Classical spins with Kitaev, off-diagonal and Dzyaloshinskii–Moriya terms on the sodalite net, with J₁, K₁, Γ₁ and D₁

The infinite sodalite net has sites (2,1,0), (1,2,0), (2,0,1), (0,2,1), (1,0,2), (0,1,2), repeated with periods (2,2,2), (2,−2,2) and (−2,2,2), with metric R² = x² + y² + z². Each site has a classical unit vector S in three dimensions, and each pair of class 1 has the energy J₁ S·S′ + K₁ S_γS′_γ − Γ₁ n_αn_β(S_αS′_β + S_βS′_α) + D₁ n·(S×S′). For the separation (x, y, z) from S to S′, n is the shortest integer vector along it, γ is the axis on which n vanishes, and α, β are the axes on which n is not zero.

class | R² | example | pairs per site
1 | 2 | (2,1,0) to (1,2,0) | 2

Bound the ground-state energy per site, E₀, for (J₁, K₁, Γ₁, D₁) = (−4, 1, 5, 3), (6, −3, 2, −3), (−4, 5, 1, 5) and (−3, 6, 5, 3).

Decimal bounds, including those on singular values, are rounded outwards (lower ones down, upper ones up). Gaps come from the printed bounds.

The Luttinger–Tisza method relaxes |S| = 1 on every site to ⟨|S|²⟩ = 1 on average. The energy is then a quadratic form in Fourier modes, so E₀ ≥ min λ(k), where λ is the lowest eigenvalue of Λ = ½ Σ M e^(ik·r), summed over the separations r from one sublattice to another, with M the matrix of a bond S·MS′. Here k·r = ux + vy + wz, and the sublattices are those of (0,1,2), (0,2,1), (1,0,2), (1,2,0), (2,0,1) and (2,1,0). The entries of Λ are too long to list.

Symmetric points of the zone, with some exact eigenvalues, are:
k₁ = (0°, 0°, 0°): −2Γ₁, Γ₁ (×2), and 15 more
k₂ = (90°, 0°, 0°): −Γ₁ (×2), 2Γ₁, and 15 more
k₃ = (45°, 45°, 0°)
k₄ = (45°, 45°, 45°): −J₁ − K₁ − Γ₁, J₁ + K₁ + Γ₁, and 16 more

For (−4, 1, 5, 3), the largest singular value of M is 9 in class 1, so term by term E₀ ≥ −2·9 = −18.
In floating point, λ = −10, −7.1623, −11.3962, −12.1962 at the symmetric points. The least found is −12.1962, at k₄. A grid of N steps along each reciprocal period misses at most B(2π/N)²/8, where B sums bounds on Λ's second derivatives in those phases. With B = 27/4, the grids N = 8, 64, 8192 (refined only where needed, in interval arithmetic) each have the least λ = −12.19615, and so prove E₀ ≥ −12.72, −12.2043, −12.1962, in 5 s.
Noncoplanar spins, optimized in the 24-site cell with periods (4,4,0), (4,0,4), (0,4,4) (directions not listed), have energies per site, coupling by coupling, of (−1.72297, 0.43074, −6.56993, −3.01052) and E ≤ −10.8726. So −12.1962 ≤ E₀ ≤ −10.8726. Relative to the size of the upper bound, the gaps were 66% (terms) and 12% (Luttinger–Tisza).

For (6, −3, 2, −3), the largest singular value of M is at most 9.447 in class 1, so term by term E₀ ≥ −2·9.447 ≥ −18.90.
Here λ = −10.3369, −10.1341, −11.2102, −9.2450 at the symmetric points. The least found is −11.7015, at k = (46.2°, 0°, 0°). With B = 99/16, the grids N = 8, 64, 8192 have the least λ = −11.7005, −11.7005, −11.7015, and so prove E₀ ≥ −12.18, −11.7080, −11.7016, in 20 s.
Noncoplanar spins, optimized in the 24-site cell with periods (4,0,0), (0,4,0), (0,0,8) (directions not listed), have energies (−9.04718, 0.60886, −0.13432, −3.12225) and E ≤ −11.6948. So −11.7016 ≤ E₀ ≤ −11.6948. The gaps were 62% (terms) and 0.058% (Luttinger–Tisza).

For (−4, 5, 1, 5), the largest singular value of M is at most 9.142 in class 1, so term by term E₀ ≥ −2·9.142 ≥ −18.29.
Here λ = −7.5973, −11.8430, −11.0605, −9.6603 at the symmetric points. The least found is −11.9770, at k = (76.9°, 0°, 0°). With B = 6, the grids N = 8, 64, 8192 have the least λ = −11.9650, −11.9767, −11.9770, and so prove E₀ ≥ −12.43, −11.9840, −11.9771, in 60 s. The eigenvector there is elliptical, with axis ratio 0.82 on the first sublattice.
Noncoplanar spins, optimized in the 12-site cell with periods (4,0,0), (0,4,0), (0,0,4) (directions not listed), have energies (−2.45685, −1.72558, 0.32155, −7.96123) and E ≤ −11.8221. So −11.9771 ≤ E₀ ≤ −11.8221. The gaps were 55% (terms) and 1.3% (Luttinger–Tisza).

For (−3, 6, 5, 3), the largest singular value of M is 8 in class 1, so term by term E₀ ≥ −2·8 = −16.
Here λ = −10, −7.9009, −9.7613, −9.5551 at the symmetric points. The least found is −10, at k₁. With B = 99/16, the grids N = 8, 64, 8192 each have the least λ = −10, and so prove E₀ ≥ −10.48, −10.0075, −10.0001, in 7 s.
Noncoplanar spins with periods (2,2,2), (2,−2,2), (−2,2,2), pointing along [0,1,0] at (2,1,0); [−1,0,0] at (1,2,0); [0,0,−1] at (2,0,1); [0,0,1] at (0,2,1); [1,0,0] at (1,0,2); [0,−1,0] at (0,1,2), have energies (0, 0, −10, 0) and E = −10. So −10.0001 ≤ E₀ ≤ −10. The gaps were 60% (terms) and 0.0010% (Luttinger–Tisza, all from the grid and rounding).